A ring of 21 squares around 2/5 of a flux quantum

· · · · A B ·
· · C D E F ·
· G H I ○ J ·
K L M ○ ○ N O
P Q R S T U ·

A flux f = 2/5 threads the hole ○, and the lettered unit squares are field-free, with Neumann walls. Bound the lowest eigenvalue λ₁ of the continuum magnetic Laplacian.

Bounds, including those on the difference between two levels, are rounded outwards (lower ones down, upper ones up). Gaps and that difference come from the printed bounds.

For an upper bound, let ψ have constant modulus, and let its phase change only across the strips from the hole to the outside: J, S and T of length 1; AE, DI and NO of length 2; GHI and KLM of length 3. They cross at right angles in I, and add like resistors, to Σ1/length = 31/6, so λ₁ ≤ (4π/5)²/(21×31/6) ≤ 0.0583.

From below, split ψ into its means on the squares and a remainder, which costs at least π². That gives 1/λ₁ ≤ 1/a + 1/π², where a is the lowest level of the squares' graph Laplacian, with the phase 4π/5 on RS. Less 0.0272, that matrix has these Gaussian pivots:

square | neighbours | diagonal | pivot
A | B E | 1.9728 | 1.973
B | A F | 1.9728 | 1.466
C | D H | 1.9728 | 1.973
D | C E I | 2.9728 | 2.466
E | A D F | 2.9728 | 1.885
F | B E J | 2.9728 | 1.330
G | H L | 1.9728 | 1.973
H | C G I M | 3.9728 | 2.816
I | D H | 1.9728 | 0.834
J | F N | 1.9728 | 1.130
K | L P | 1.9728 | 1.973
L | G K M Q | 3.9728 | 2.796
M | H L R | 2.9728 | 1.714
N | J O U | 2.9728 | 2.062
O | N | 0.9728 | 0.488
P | K Q | 1.9728 | 1.339
Q | L P R | 2.9728 | 1.309
R | M Q S | 2.9728 | 0.818
S | R T | 1.9728 | 0.750
T | S U | 1.9728 | 0.640
U | N T | 1.9728 | 0.00086

All 21 are positive, so a > 0.0272 and λ₁ ≥ 0.0271. On Crouzeix–Raviart triangles of diameter h:

h | edges | Liu's bound | linear Ritz | gap/Ritz | time
1 | 142 | 0.0294 | 0.0365 | 19% | 40 ms
1/2 | 536 | 0.0312 | 0.0341 | 8.5% | 50 ms
1/4 | 2080 | 0.0320 | 0.0332 | 3.6% | 0.1 s
1/8 | 8192 | 0.03239 | 0.03285 | 1.4% | 0.5 s

Given Liu's bound on a higher level, Lehmann–Goerisch with quartic elements encloses two.

f | graph bound | given | λ₁ | λ₂ | strips' bound
1/16 | 0.000728 | λ₃ ≥ 0.277 | 0.0008839 to 0.0008841 | 0.1710 to 0.1711 | π²/6944 ≤ 0.00143
1/8 | 0.00289 | λ₃ ≥ 0.289 | 0.003520 to 0.003521 | 0.1593 to 0.1594 | π²/1736 ≤ 0.00569
1/4 | 0.0113 | λ₃ ≥ 0.32 | 0.01379 to 0.01380 | 0.1277 to 0.1278 | π²/434 ≤ 0.0228
3/8 | 0.0243 | λ₃ ≥ 0.345 | 0.02932 to 0.02933 | 0.09670 to 0.09672 | 9π²/1736 ≤ 0.0512
2/5 | 0.0271 | λ₃ ≥ 0.349 | 0.03261 to 0.03262 | 0.09145 to 0.09146 | 32π²/5425 ≤ 0.0583
7/16 | 0.0309 | λ₃ ≥ 0.353 | 0.03709 to 0.03710 | 0.08483 to 0.08484 | 7π²/992 ≤ 0.0697
1/2 | 0.0342 | λ₃ ≥ 0.355 | 0.04082 to 0.04083 | 0.07971 to 0.07972 | 2π²/217 ≤ 0.0910

At f = 1/2 they avoid crossing by 0.0388 to 0.0389, and the lower quartic state has these probabilities, in percent and uncertified:

  ·   ·   ·   · 4.5 4.0   ·
  ·   · 7.0 6.2 4.5 3.1   ·
  · 7.7 7.2 6.7   ○ 1.3   ·
8.1 7.6 6.7   ○   ○ 0.2 0.1
8.0 7.3 5.7 3.1 0.9 0.1   ·